Lowest level of a tetromino with repulsive and attractive walls

· A ·
B C D

In the union of these 4 unit squares, a particle has the energy ∫|∇ψ|² + ∮αψ², so that ∂ψ/∂n + αψ = 0 on the boundary. Here α = −1 along the top of A; and α = 1 on every other wall. Bound the lowest eigenvalue λ, in the continuum, and decide its sign. Then bound the probabilities of some well-occupied squares.

Bounds, including those on probabilities, are rounded outwards (lower ones down, upper ones up). Gaps and the probabilities' ranges come from the printed numbers.

A constant ψ gives λ ≤ (1×9 − 1×1)/4 = 2. Along a straight run of squares, the energy per unit probability is at least the lowest level of an interval with the same length and end coefficients.

direction | runs | length | α at the ends | level ≥
along x | A | 1 | 1, 1 | 1.707
along x | BCD | 3 | 1, 1 | 0.434
along y | AC | 2 | −1, 1 | −1
along y | B, D | 1 | 1, 1 | 1.707

No square's two runs are cheaper than C's, so slicing gives λ ≥ −0.566.

From above, try a piecewise bilinear ψ with these corner values:

 · 20 20  ·
 2  7  7  2
 2  4  4  2

Summed over A to D, ∫|∇ψ|² = (1014 + 96 + 54 + 96)/6 = 210 and ∫ψ² = (7068 + 552 + 1116 + 552)/36 = 258. The integral of ψ² is 400 where α = −1 and 480 where α = 1. So λ ≤ 145/129 ≤ 1.125.

Hersch's method gives each shared edge its own number p, and adds p∫ψ² over that edge to the energy on one side and −p∫ψ² on the other, which changes nothing in total. Each square then separates into intervals with these Robin coefficients at their ends (α at walls), and λ is at least the lowest square's level. The table gives each interval's two coefficients and its ground state, with rounded constants and coordinates measured within the square, and adds up the exact levels, each rounded down.

square | x ends: ground state | y ends: ground state | level ≥
A | (1, 1): cos(1.31x − 0.65) | (1, −1): exp(y) | 1.707 − 1.000 = 0.707
B | (1, −1): exp(x) | (1, 1): cos(1.31y − 0.65) | −1.000 + 1.707 = 0.707
C | (1, 1): cos(1.31x − 0.65) | (1, −1): exp(y) | 1.707 − 1.000 = 0.707
D | (−1, 1): exp(−x) | (1, 1): cos(1.31y − 0.65) | −1.000 + 1.707 = 0.707

Hence λ ≥ 0.707, set by every square. Subdividing tightens this. Each row below uses the optimal p on its grid for the lower bound, and Rayleigh–Ritz with piecewise biquadratic functions for the upper one. The best trial state's kinetic energy is 1.28. Graded parts grow as 1:3:5:… from both ends.

parts per side | numbers p | functions | lower | upper | gap/kinetic energy | time
1 | 3 | 27 | 0.707 | 0.747 | 3.1% | 7 ms
2 equal | 22 | 85 | 0.722 | 0.740 | 1.4% | 10 ms
4 graded | 108 | 297 | 0.7319 | 0.7367 | 0.38% | 20 ms
8 graded | 472 | 1105 | 0.7349 | 0.7362 | 0.10% | 50 ms
16 graded | 1968 | 4257 | 0.73575 | 0.73608 | 0.026% | 0.2 s

The attraction is too weak to pull λ below zero, which the printed certificate is the first to prove.

Add a potential ±v where the ground state has probability P. As a trial state it gives λ(±v) ≤ λ ± vP, so with λ ≤ 0.73608, Hersch's lower bounds on λ(+v) and λ(−v) confine P.

place | v | λ(+v) ≥ | λ(−v) ≥ | proved range of P | best trial state
A | 0.1 | 0.81628 | 0.65350 | 80.2% to 82.6% | 81.4%
C | 0.2 | 0.75780 | 0.71163 | 10.8% to 12.3% | 11.5%
B | 0.2 | 0.74222 | 0.72806 | 3.0% to 4.1% | 3.5%